Alignment of oxalonitrile in 40 GW/cm²

Treat oxalonitrile (SMILES N#CC#N) as a rigid linear rotor with B = 4.757 GHz. A nonresonant laser of 40 GW/cm², polarized linearly, acts on its polarizability anisotropy of 5 Å³ (B3LYP/def2-TZVPPD). The coupling is 0.3163 GHz per Å³·GW/cm². In units of B, rounded, with constants dropped and nuclear spin ignored,

H = J² − 13.3 cos²θ,

where θ is the angle between axis and field. The angular momentum J has projection M = 2 on the field. Bound the lowest energy E in this sector, and its ⟨cos²θ⟩. All claims are about this model, not about experiment.

Bounds, including derived ones and the tabulated min U and max U, are rounded outwards (lower ones down, upper ones up). Slacks come from the printed numbers.

Put c = cos θ and write the state's θ dependence as (1 − c²)f(c). Then H takes f to −(1 − c²)f″ + 6cf′ + (6 − 13.3c²)f. Dropping the derivatives gives E ≥ −7.30, from c = −1. The field-free state f = 1 has ⟨c⟩ = 0 and ⟨c²⟩ = 1/7, so E ≤ 4.1000.

For f = exp(∫W dc) the local energy is

U = 6 − 13.3c² + 6cW − (1 − c²)(W′ + W²),

and Barta's inequalities put E between its least and greatest values on [−1, 1]. The least is concave in W, so finding a good polynomial W is a convex problem.

W = 2.2c gives U = 3.8 − 2.74c² + 4.84c⁴, with minima 3.412 at c = ±0.53.

W = 2.321c − 0.504c³ gives U ≈ 3.679 − 0.92804c² + 3.19061c⁴ − 2.59358c⁶ + 0.25402c⁸, with minima 3.6004 at c = ±0.43 and 3.6020 at c = ±1.

W = 2.34685c − 0.7513c³ + 0.262c⁵ gives U ≈ 3.65315 − 0.125855c² + 0.962382c⁴ − 2.438578c⁶ + 2.187882c⁸ − 0.462325c¹⁰ + 0.068644c¹², with minima 3.64796 at c = ±0.31 and 3.64796 at c = ±0.76.

In the table, Ritz's upper bound uses a polynomial f of one degree more than W. Degree 25 gives E ≤ 3.65152808, which is 0.448 below the field-free state's energy. Slack is the distance from min U up to that bound, relative to 0.448. The moments are those of the dual optimum, an uncertified distribution on the lowest points of U.

degree of W | min U | slack | max U | Ritz | ⟨c²⟩ | time
1 | 3.41 | 54% | 5.9 | 3.662 | 0.268 | 40 ms
3 | 3.600 | 12% | 3.77 | 3.651579 | 0.234 | 60 ms
5 | 3.6479 | 0.81% | 3.85 | 3.65152816 | 0.221 | 90 ms
7 | 3.65080 | 0.16% | 3.6585 | 3.65152808 | 0.220 | 100 ms
9 | 3.651470 | 0.013% | 3.663 | 3.65152808 | 0.220 | 200 ms
11 | 3.651517 | 0.0025% | 3.65182 | 3.65152808 | 0.220 | 300 ms

The state of degree 25 has ⟨c²⟩ = 0.220. Altogether 3.651517 ≤ E ≤ 3.65152808, or about 17.37 GHz for oxalonitrile. Ritz's bound is at least as close as Barta's in every row.

E is concave in the coupling x = 13.3 of cos²θ, with slope −⟨cos²θ⟩. Lower bounds on either side (each from its own W), with the Ritz bound at x (rounded up), therefore enclose the slope. W of degree 1 gives E ≥ 5.4 at x = 3.3 and E ≥ 0 at 23.3, so (5.4 − 3.7)/10 ≤ ⟨cos²θ⟩ ≤ (3.7)/10, or 0.17 ≤ ⟨cos²θ⟩ ≤ 0.37. W of degree 3 gives E ≥ 4.25 at x = 10.3 and E ≥ 2.84 at 16.3, so (4.25 − 3.66)/3 ≤ ⟨cos²θ⟩ ≤ (3.66 − 2.84)/3, or 0.196 ≤ ⟨cos²θ⟩ ≤ 0.274. W of degree 11 gives E ≥ 3.658104 at x = 13.27 and E ≥ 3.644923 at 13.33, so (3.658104 − 3.651529)/0.03 ≤ ⟨cos²θ⟩ ≤ (3.651529 − 3.644923)/0.03, or 0.2191 ≤ ⟨cos²θ⟩ ≤ 0.2202.

Gaps and ratios use the printed bounds unless stated. Intermediate decimals and uncertified values are each rounded from full precision. The final lower bound is the table's at degree 11.